Cluster expansion of a lattice gas on the triangular bilayer: how to share the energy among clusters

The infinite triangular bilayer consists of the integer points (x, y, z) with z = 0 or 1, with metric R² = x² + xy + y² + z². Each site has an occupation n = 0 or 1, and H = Σ V nᵢnⱼ + Σ W nᵢnⱼnₖ − Σ μ nᵢ, counting each pair once, with couplings labelled by symmetry class. W acts on every image of the equilateral triangle (0,0,0), (1,0,0), (0,1,0) (2 per site).

class | R² | example | pairs per site
1 | 1 | (0,0,0) to (1,0,0), Δz = 0 | 3
1′ | 1 | (0,0,0) to (0,0,1), Δz = ±1 | 1/2
2 | 2 | (0,0,0) to (1,0,1) | 3

Bound the ground-state energy per site, E₀, for (V₁, V₁′, V₂, W, μ) = (6, 5, 3, 1, 27), (8, 4, 1, −3, 38) and (6, −1, 2, −2, 35).

With spatial averages θ = ⟨n⟩, P = ⟨nᵢnⱼ⟩ and T = ⟨nᵢnⱼnₖ⟩, the energy per site is E = 3V₁P₁ + (1/2)V₁′P₁′ + 3V₂P₂ + 2WT − μθ. If a cluster's energy ε averages to E over its symmetry images, then E₀ ≥ min ε. Equal shares divide each coefficient by the number of such terms in the cluster. Optimized shares, from a linear program, move weight between terms that are congruent under the lattice's symmetries. Consistent marginals also allow differences of congruent products that are not in H, which average to zero too. Every bound is checked exactly on all states. The clusters need not be nested, and a site's letter also stands for its value.

sites | cluster | terms in θ, P₁, P₁′, P₂, T | states up to symmetry
6 | a (0,0,0), b (1,0,0), c (0,1,0), d (0,0,1), e (1,0,1), f (0,1,1) | 6, 6, 3, 6, 2 | 13
8 | a (0,−1,0), b (1,−1,0), c (−1,0,0), d (0,0,0), e (1,0,0), f (−1,1,0), g (0,1,0), k (0,0,1) | 8, 12, 1, 6, 6 | 52
9 | a (0,0,0), b (1,0,0), c (2,0,0), d (0,1,0), e (1,1,0), f (0,2,0), g (1,0,1), k (0,1,1), l (1,1,1) | 9, 12, 3, 12, 5 | 120
14 | a (1,0,0), b (2,0,0), c (0,1,0), d (1,1,0), e (2,1,0), f (0,2,0), g (1,2,0), k (1,0,1), l (2,0,1), m (0,1,1), o (1,1,1), p (2,1,1), r (0,2,1), s (1,2,1) | 14, 24, 7, 24, 12 | 904

The 6-site cluster can be checked by hand. The table below lists its states up to symmetry, with their sums of the terms in θ, P₁, P₁′, P₂, T, and their energies.
For (6, 5, 3, 1, 27), equal shares for (θ, P₁, P₁′, P₂, T) are (−9/2, 3, 5/6, 3/2, 1), which gives ε₁ ≥ −49/6.
For (8, 4, 1, −3, 38), equal shares are (−19/3, 4, 2/3, 1/2, −3), which gives ε₂ ≥ −46/3.
For (6, −1, 2, −2, 35), equal shares are (−35/6, 3, −1/6, 1, −2), which gives ε₃ ≥ −47/3.

abcdef | sums of its terms | 6ε₁ | 6ε₂ | 6ε₃
000000 | 0, 0, 0, 0, 0 | 0 | 0 | 0
000001 | 1, 0, 0, 0, 0 | −27 | −38 | −35
000011 | 2, 1, 0, 0, 0 | −36 | −52 | −52
000111 | 3, 3, 0, 0, 1 | −21 | −60 | −63
001001 | 2, 0, 1, 0, 0 | −49 | −72 | −71
001010 | 2, 0, 0, 1, 0 | −45 | −73 | −64
001011 | 3, 1, 1, 1, 0 | −49 | −83 | −82
001110 | 3, 1, 0, 2, 0 | −45 | −84 | −75
001111 | 4, 3, 1, 2, 1 | −25 | −88 | −87
011011 | 4, 2, 2, 2, 0 | −44 | −90 | −94
011101 | 4, 2, 1, 3, 0 | −40 | −91 | −87
011111 | 5, 4, 2, 4, 1 | −11 | −92 | −93
111111 | 6, 6, 3, 6, 2 | 27 | −90 | −93

For (6, 5, 3, 1, 27), take particles only where x − y ≡ 0 mod 3 (6-site cell). Its moments (θ, P₁, P₁′, P₂, T) are (1/3, 0, 1/3, 0, 0), so E₀ ≤ −49/6. The table gives a lowest state of each cluster under equal shares, and its lower bounds. Gaps, in brackets, are relative to the ordering energy (a uniformly random configuration’s energy minus this one’s), −47/8 + 49/6 = 55/24. Consistent marginals gain nothing over optimized shares on these clusters. An entry “same” repeats the bound to its left.

sites | lowest state | equal | optimized
6 | 001001 | −49/6 | same
8 | 11101110 | −45/4 (135%) | −103/12 (18%)
9 | 101001001 | −21/2 (102%) | −49/6
14 | 01100010110001 | −21/2 (102%) | −49/6

So E₀ = −49/6. On 8 sites equal shares pick 11101110, which, averaged over the cluster's symmetries, gives ⟨a⟩ = 1 but ⟨k⟩ = 0, although these are congruent.

For (8, 4, 1, −3, 38), take vacancies only at (0,0,0), with periods (1,1,0), (−1,2,0) (6-site cell). Its moments are (5/6, 2/3, 2/3, 2/3, 1/2), so E₀ ≤ −46/3. Gaps, in brackets, are relative to the ordering energy, −25/2 + 46/3 = 17/6. Consistent marginals gain nothing over optimized shares on these clusters.

sites | lowest state | equal | optimized
6 | 011111 | −46/3 | same
8 | 11101111 | −73/4 (103%) | −31/2 (5.9%)
9 | 101001111 | −571/30 (131%) | −46/3
14 | 11101111110111 | −243/14 (71%) | −46/3

So E₀ = −46/3. On 8 sites equal shares pick 11101111, which gives ⟨d⟩ = 0 but ⟨k⟩ = 1.

For (6, −1, 2, −2, 35), take vacancies only where x − y ≡ 0 mod 3 (6-site cell). Its moments are (2/3, 1/3, 2/3, 1/3, 0), so E₀ ≤ −47/3. Gaps, in brackets, are relative to the ordering energy, −97/8 + 47/3 = 85/24. Consistent marginals gain nothing over optimized shares on these clusters.

sites | lowest state | equal | optimized
6 | 011011 | −47/3 | same
8 | 11101110 | −69/4 (45%) | −47/3
9 | 101011111 | −751/45 (29%) | −47/3
14 | 11101111110111 | −129/7 (78%) | −47/3

So E₀ = −47/3. On 8 sites equal shares pick 11101110, which gives ⟨ad⟩ = 0 but ⟨ab⟩ = 1.

The linear programs for the two largest clusters took 0.07 s on 9 sites and 0.5 s on 14 sites.